Bounds from concavity in the Hubbard model on a chain with four-rings and five sites per cell at n = 1/2

Spin-½ electrons move on an infinite one-dimensional lattice with sites A, B, C, D and E in each cell. Each cell's bonds, with the far end's cell offset in brackets, are of three types:
  α: A–E
  β: B–C, C–D
  γ: B–E, D–E, E–B(1), E–D(1)
Coordination numbers are 1 for A, 3 for B and D, 2 for C, and 5 for E.

  H = −Σ_bonds t T_ij + Σ_sites U d_i,

with T_ij = Σ_σ (c†_iσ c_jσ + h.c.), n_i = n_i↑ + n_i↓ and d_i = n_i↑ n_i↓. Here t = 1 and U = 16. There are n = 1/2 electrons per site, or 5/2 per cell, and e is the ground-state energy per site. What do energy bounds at other values of U prove about w = ⟨∂H/∂U⟩ per site, in any ground state at U = 16?

Bounds on e and w are rounded outwards (lower ones down, upper ones up). Gaps come from the printed numbers.

Here w = 0.2⟨d_i on A⟩ + 0.4⟨d_i on B and D⟩ + 0.2⟨d_i on C⟩ + 0.2⟨d_i on E⟩, averaged over equivalent terms. The ground state at U = 16 is a trial state at any other U, so e(U) ≤ e(16) + (U − 16)w. A lower bound at a larger U therefore limits w from below, and one at a smaller U from above.

Lower bounds come from Anderson's argument. In a symmetry-averaged state equivalent terms have equal means, so one cell of H − μ Σ n_i has the same mean as any cluster operator h with the same total coefficient for each type of term. That mean is at least the lowest level of h over all particle numbers. The equivalent sites are B ~ D. The coefficients are optimized on the sites A0 B0 C0 E0, and then on A0 B0 C0 D0 E0 B1 C1 D1, in 2 s a point. Sites are named by position, so B1 is site B of cell 1. Upper bounds are from matrix-product states of bond dimension up to 56. The gap between the two is given relative to the energy that the upper bound gains over uncorrelated sites, filled at random so as to minimize just the on-site terms. These have energy 0.

At U = 16, with sites numbered from 1 as listed, the coefficients on four sites, at μ = −1.07, round to
  h = −T_14 − 2 T_23 − 4 T_24 + 16 d_1 + 32 d_2 + 16 d_3 + 16 d_4 + 1.07 n_1 + 2.14 n_2 + 1.07 n_3 + 1.07 n_4.
With 0, 1, 2, … electrons the lowest levels are about 0.00, −3.011, −3.015, −1.66, 2.31, 18.59, 35.68, 55.46, 90.70. The proved minimum gives e ≥ [−3.0150 − 1.07 × 2.5]/5 = −1.138.

At U = 32, the coefficients on four sites, at μ = −0.67, round to
  h = −T_14 − 2 T_23 − 4 T_24 + 32 d_1 + 64 d_2 + 32 d_3 + 32 d_4 + 0.67 n_1 + 1.34 n_2 + 0.67 n_3 + 0.67 n_4.
The levels are about 0.00, −3.58, −3.675, −2.65, 1.73, 33.64, 66.28, 100.76, 166.70. The proved minimum gives e ≥ [−3.6746 − 0.67 × 2.5]/5 ≥ −1.070.

The table's other lower bounds, including all those on 8 sites, come from separate certificates that are not shown. Unless stated otherwise, what follows uses the better lower bound in each row.
U | lower bound, 4 sites | lower bound, 8 sites | upper bound | gap
0 | −1.645 | −1.211 | – | –
4 | −1.383 | −1.013 | – | –
8 | −1.251 | −0.929 | −0.848 | 9.6%
12 | −1.180 | −0.886 | – | –
16 | −1.138 | −0.861 | −0.798 | 7.9%
24 | −1.094 | −0.834 | – | –
32 | −1.070 | −0.819 | −0.767 | 6.8%
48 | −1.047 | −0.803 | – | –
64 | −1.035 | −0.795 | – | –

The chords from U = 16 are:
  to 0: w ≤ (−0.798 + 1.211)/16 ≤ 0.026
  to 4: w ≤ (−0.798 + 1.013)/12 ≤ 0.018
  to 8: w ≤ (−0.798 + 0.929)/8 ≤ 0.017
  to 12: w ≤ (−0.798 + 0.886)/4 ≤ 0.022
  to 24: w ≥ (−0.834 + 0.798)/8 ≥ −0.005
  to 32: w ≥ (−0.819 + 0.798)/16 ≥ −0.002
  to 48: w ≥ (−0.803 + 0.798)/32 ≥ −0.001
  to 64: w ≥ (−0.795 + 0.798)/48 ≥ 0.000
So 0.000 ≤ w ≤ 0.017, from U = 64 and 8. The trial state has 0.004 (uncertified). With four sites the range is −0.005 to 0.049. The short chord to 24 is not the best, and over so small a step the gap 0.063 amounts to 0.0079 in w. The lower limit adds nothing to the obvious w ≥ 0.

At U = 8 the best chords go to 32 and 4: w ≥ (−0.819 + 0.848)/24 ≥ 0.001 and w ≤ (−0.848 + 1.013)/4 ≤ 0.042, against 0.011 in the trial state.
At U = 32 the best chords go to 64 and 16: w ≥ (−0.795 + 0.767)/32 ≥ −0.001 and w ≤ (−0.767 + 0.861)/16 ≤ 0.006, against 0.001 in the trial state.
These two ranges overlap, so they do not prove that w changes at all. Concavity also fills in the table: e(20) is at least the average of −0.861 and −0.834, so at least −0.848, and at most −0.798 + 4 × (0.017) ≤ −0.730.